BN¹¹⁺ at a bond length of 0.15: bounding the mean distance from the nucleus of charge 7 from both sides by a moment bootstrap

An electron moves around two fixed nuclei on the z axis: A, of charge 7, at z = −0.075, and B, of charge 5, at z = 0.075. Its distances are a from A and b from B. E is the ground-state energy. In atomic units, without the constant Coulomb energy between A and B,
  H = −∇²/2 + V, with V = −7/a − 5/b.
Take it as known from a trial state that E ≤ −54.5674. The trial state's other means are not bounds, however. The task is to bound the mean distance from the nucleus of charge 7 in the exact state, without a basis set.

The configurations are |a − b| ≤ 0.15 ≤ a + b. Let c = (a² + b² − 0.0225)/(2ab), the cosine of the angle between the directions to A and B. The lowest state is unique and has no nodes, so it is a function of a and b. With Δ = ∇²,
  |∇a|² = 1, |∇b|² = 1, ∇a·∇b = c, Δa = 2/a, Δb = 2/b.
The quantity to bound is the mean of O = a. In the trial state, which comes from a large variational calculation, this mean is about 0.173 (computed).

Let ψ be the lowest state, ⟨X⟩ the mean of X with weight |ψ|², and g = ∇ ln ψ. For any function f, ⟨f(H − E)⟩ = 0, which after integrating by parts reads
  ⟨f|g|²/2 + f(V − E) − Δf/4⟩ = 0.
For any vector field Y, integrating by parts gives
  ⟨Y·g + div Y/2⟩ = 0,
where div(h∇v) = ∇h·∇v + hΔv. Here Y and ∇f must stay bounded near the charges, have no jumps, and grow at most like a power, so that no boundary term is left. The bootstrap keeps a few of these identities, forgets that they come from a wave function, and allows any probability distribution of the configuration and of g that satisfies them. The bound is the most extreme mean of any allowed distribution. An identity that this distribution already satisfies can't improve it alone. One that it violates may not either, if other distributions tie with it. To prove a bound, add the identities with multipliers, so that f and Y become sums. Completing the square in g gives
  ⟨f(V − E) − Δf/4 + div Y/2 − |Y|²/(2f)⟩ ≤ 0, provided that f ≥ 0.
As f ≥ 0, this stays true with E raised to −54.5674. Call the function in these brackets U. Then if O + U ≥ C everywhere, ⟨O⟩ ≥ C, and if O − U ≤ C everywhere, ⟨O⟩ ≤ C. “Proved” means that this was verified rigorously for all configurations by Bernstein subdivision. Proved bounds are rounded outwards. Limits are for ε → 0⁺, and a vanishing probability can still add to a mean that is large there. The distributions are rounded, so they meet even the kept identities only to within about 3% of their terms.

Each round scans a list of 28 simple identities (27 for the upper bound) for single additions, taking each f with its matching Y. It also looks for groups, by adding all the identities up to some degree and, if they gain, dropping the least useful in turn. It sets aside additions that gain too little, are numerically doubtful, or would bring more than 6 new identities or 14 in all. Of the rest it keeps the one with the largest estimate of ln(old gap/new gap)/(n + 1), even if another has a better bound. Here n is the number of identities added, and the gap is to the trial state's mean of O. Any other additions shown are picked afterwards, and only if their bounds are worse and don't nearly tie. The tests on the distributions also come afterwards, and play no part in the choice.

First the lower bound. Start with (1), (2) and (3):
  (1) f = 1: ⟨|g|²⟩/2 − 7⟨1/a⟩ − 5⟨1/b⟩ − E = 0.
  (2) Y = ∇a: ⟨∇a·g⟩ + ⟨1/a⟩ = 0.
  (3) Y = ∇b: ⟨∇b·g⟩ + ⟨1/b⟩ = 0.
With f = 0.0006 and Y = 0.008∇a + 0.003∇b, ⟨O⟩ ≥ 0.055 is proved.
The allowed distribution with the smallest ⟨O⟩ is about this one (computed), which no wave function has:
  probability 1 at a = 0.056, b = 0.206 (on the axis, on the side of A), with g = −13.3∇a − 5∇b
  probability 13ε at a = 0.15 + ε, b = ε (at B), with g = −13.3∇a − 5∇b

Round 1. Some of the candidate identities, tested on this distribution with E = −54.5674:
  (4) f = a: ⟨a|g|²⟩/2 − ⟨1/a⟩/2 − 7 − 5⟨a/b⟩ − E⟨a⟩ = 0.
    Here the left side is 9.4 − 8.9 − 7.0 − 11.1 + 3.1 ≈ −14.5.
  (5) Y = a∇a: ⟨a∇a·g⟩ + 3/2 = 0.
    Here the left side is −1.02 + 1.50 ≈ 0.48.
  (6) Y = a∇b: ⟨a∇b·g⟩ + ⟨a/b⟩ + ⟨c⟩/2 = 0.
    Here the left side is −1.02 + 2.22 + 0.50 ≈ 1.70.
  (7) f = b: ⟨b|g|²⟩/2 − ⟨1/b⟩/2 − 5 − 7⟨b/a⟩ − E⟨b⟩ = 0.
    Here the left side is 34.5 − 8.9 − 5.0 − 25.8 + 11.2 ≈ 6.0.
  (8) Y = b∇a: ⟨b∇a·g⟩ + ⟨b/a⟩ + ⟨c⟩/2 = 0.
    Here the left side is −3.77 + 3.68 + 0.50 ≈ 0.41.
Adding identities to those kept so far would give (computed):
  (4), (5) and (6): ⟨O⟩ ≥ 0.099
  (4), (7) and (8): ⟨O⟩ ≥ 0.135
Keep (4), (7) and (8). Leaving one of them out would give, for example (computed):
  (7) and (8) alone: ⟨O⟩ ≥ 0.109
  (4) and (7) alone: ⟨O⟩ ≥ 0.075
With f = 0.00376 − 0.0055a + 0.0176b and Y = (0.014 + 0.2b)∇a + 0.026∇b, ⟨O⟩ ≥ 0.134 is proved.
The allowed distribution with the smallest ⟨O⟩ is about this one (computed), which no wave function has:
  probability 0.5 at a = 0.087, b = 0.237 (on the axis, on the side of A), with g = −8.24∇a − 3.49∇b
  probability 0.27 at a = 0.216, b = 0.066 (on the axis, on the side of B), with g = −7.29∇a − 6.96∇b
  probability 0.23 at a = 0.08, b = 0.07 (between A and B, on the side of B), with g = −6.15∇a − 5.71∇b
  probability 0.015ε at a = 1/ε + 0.15, b = 1/ε (far away, on the axis, on the side of B), with g = −16.5∇a

Round 2. Some of the candidate identities, tested on this distribution with E = −54.5674:
  (5) as above.
    Here the left side is −1.60 + 1.50 ≈ −0.10.
  (9) Y = b∇b: ⟨b∇b·g⟩ + 3/2 = 0.
    Here the left side is −1.88 + 1.50 ≈ −0.38.
  (6) as above.
    Here the left side is −1.58 + 1.33 + 0.27 ≈ 0.02.
  (10) f = a²: ⟨a²|g|²⟩/2 − 3/2 − 5⟨a²/b⟩ − 7⟨a⟩ − E⟨a²⟩ = 0.
    Here the left side tends to +∞.
  (11) Y = a²∇a: ⟨a²∇a·g⟩ + 2⟨a⟩ = 0.
    Here the left side tends to −∞.
  (12) Y = a²∇b: ⟨a²∇b·g⟩ + ⟨a²/b⟩ + ⟨ac⟩ = 0.
    Here the left side tends to −∞.
Adding identities to those kept so far would give (computed):
  (5): ⟨O⟩ ≥ 0.138
  (9): ⟨O⟩ ≥ 0.141
  (6): no gain (meaning under about 1% of what is left to gain)
  (10), (11) and (12): ⟨O⟩ ≥ 0.148
Keep (10), (11) and (12). Leaving one of them out would give, for example (computed):
  (10) and (11) alone: ⟨O⟩ ≥ 0.143
  (10) and (12) alone: ⟨O⟩ ≥ 0.142
With f = 0.00542 − 0.0135a + 0.011b + 0.006a² and Y = (0.02816 + 0.1b − 0.26a²)∇a + (0.02 + 0.2a²)∇b, ⟨O⟩ ≥ 0.147 is proved.
The allowed distribution with the smallest ⟨O⟩ is about this one (computed), which no wave function has:
  probability 0.31 at a = 0.162, b = 0.312 (on the axis, on the side of A), with g = −7.7∇a − 3.7∇b
  probability 0.29 at a = 0.118, b = 0.053 (on the side of B), with g = −6.64∇a − 5.07∇b
  probability 0.22 at a = 0.253, b = 0.147 (on the side of B), with g = −6.55∇a − 8.19∇b
  probability 0.18 at a = 0.043, b = 0.193 (on the axis, on the side of A), with g = −6.74∇a − 2.92∇b

Round 3. Some of the candidate identities, tested on this distribution with E = −54.5674:
  (9) as above.
    Here the left side is −1.91 + 1.50 ≈ −0.41.
  (6) as above.
    Here the left side is −1.48 + 1.23 + 0.27 ≈ 0.02.
  (5) as above.
    Here the left side is −1.55 + 1.50 ≈ −0.05.
Adding identities to those kept so far would give (computed):
  (9): ⟨O⟩ ≥ 0.1567
  (6): no gain
  (5) and (9): ⟨O⟩ ≥ 0.1622
  (5): ⟨O⟩ ≥ 0.1495
Keep (5) and (9). With f = 0.012505 − 0.0347a + 0.0044b + 0.02a² and Y = (0.0574 − 0.17a + 0.12b + 0.06a²)∇a + (0.043 − 0.07b − 0.05a²)∇b, ⟨O⟩ ≥ 0.1617 is proved.
One more round was tried, but did not end in a better proved bound.

Now the upper bound. Start with (1), (2) and (3).
No bound is found with these alone, so the search first adds (10), (11) and (12).
With f = 0.000734 + 0.1121a² and Y = (0.00515 + 0.61a²)∇a + (0.0037 + 0.56a²)∇b, ⟨O⟩ ≤ 0.1811 is proved.
The allowed distribution with the largest ⟨O⟩ is about this one (computed), which no wave function has:
  probability 0.571 at a = 0.205, b = 0.355 (on the axis, on the side of A), with g = −5.65∇a − 5∇b
  probability 0.24 at a = 0.09, b = 0.06 (between A and B, on the side of B), with g = −6.15∇a − 5.02∇b
  probability 0.18 at a = 0.235, b = 0.085 (on the axis, on the side of B), with g = −5.61∇a − 5∇b
  probability 0.009 at a = 0.03, b = 0.18 (on the axis, on the side of A), with g = −6.83∇a − 5.04∇b
  probability 1.9ε at a = ε, b = 0.15 + ε (at A), with g = −7.02∇a − 5.04∇b

Round 1. Some of the candidate identities, tested on this distribution with E = −54.5674:
  (9) as above.
    Here the left side is −2.32 + 1.50 ≈ −0.82.
  (4) as above.
    Here the left side is 9.05 − 4.21 − 7.00 − 5.94 + 9.89 ≈ 1.79.
  (6) as above.
    Here the left side is −1.67 + 1.19 + 0.26 ≈ −0.22.
  (5) as above.
    Here the left side is −1.72 + 1.50 ≈ −0.22.
Adding identities to those kept so far would give (computed):
  (4), (6) and (9): ⟨O⟩ ≤ 0.1763
  (5): ⟨O⟩ ≤ 0.1782
  (9): ⟨O⟩ ≤ 0.1786
Keep (4), (6) and (9). Leaving one of them out would give, for example (computed):
  (6) and (9) alone: ⟨O⟩ ≤ 0.1786
  (4) and (9) alone: ⟨O⟩ ≤ 0.1781
With f = 0.002182 + 0.009a + 0.0565a² and Y = (0.0198 + 0.22a²)∇a + (0.0059 + 0.07a − 0.012b + 0.34a²)∇b, ⟨O⟩ ≤ 0.1765 is proved.
The allowed distribution with the largest ⟨O⟩ is left out, because once rounded it would make an addition that gains look useless.

Round 2. Some of the candidate identities:
  (13) f = b²: ⟨b²|g|²⟩/2 − 3/2 − 7⟨b²/a⟩ − 5⟨b⟩ − E⟨b²⟩ = 0.
  (14) Y = b²∇b: ⟨b²∇b·g⟩ + 2⟨b⟩ = 0.
  (15) Y = ab∇a: ⟨ab∇a·g⟩ + 3⟨b⟩/2 + ⟨ac⟩/2 = 0.
  (16) f = ab: ⟨ab|g|²⟩/2 − ⟨a/b⟩/2 − ⟨b/a⟩/2 − 5⟨a⟩ − 7⟨b⟩ − ⟨c⟩/2 − E⟨ab⟩ = 0.
  (17) Y = b²∇a: ⟨b²∇a·g⟩ + ⟨b²/a⟩ + ⟨bc⟩ = 0.
Adding identities to those kept so far would give (computed):
  (17): no gain
  (7), (13), (14), (15) and (16): ⟨O⟩ ≤ 0.1747
  (5): ⟨O⟩ ≤ 0.1762
  (7) and (8): ⟨O⟩ ≤ 0.1758
Keep (7), (13), (14), (15) and (16). Leaving one of them out would give, for example (computed):
  (7), (13), (14) and (15) alone: ⟨O⟩ ≤ 0.1750
  (7), (13), (14) and (16) alone: ⟨O⟩ ≤ 0.1757
With f = 0.003549 + 0.0135a − 0.0056b + 0.0499a² + 0.008ab + 0.013b² and Y = (0.02844 + 0.16a² + 0.2ab)∇a + (0.0099 + 0.1a − 0.035b + 0.29a² + 0.06b²)∇b, ⟨O⟩ ≤ 0.1749 is proved.

Together, 0.1617 ≤ ⟨O⟩ ≤ 0.1749.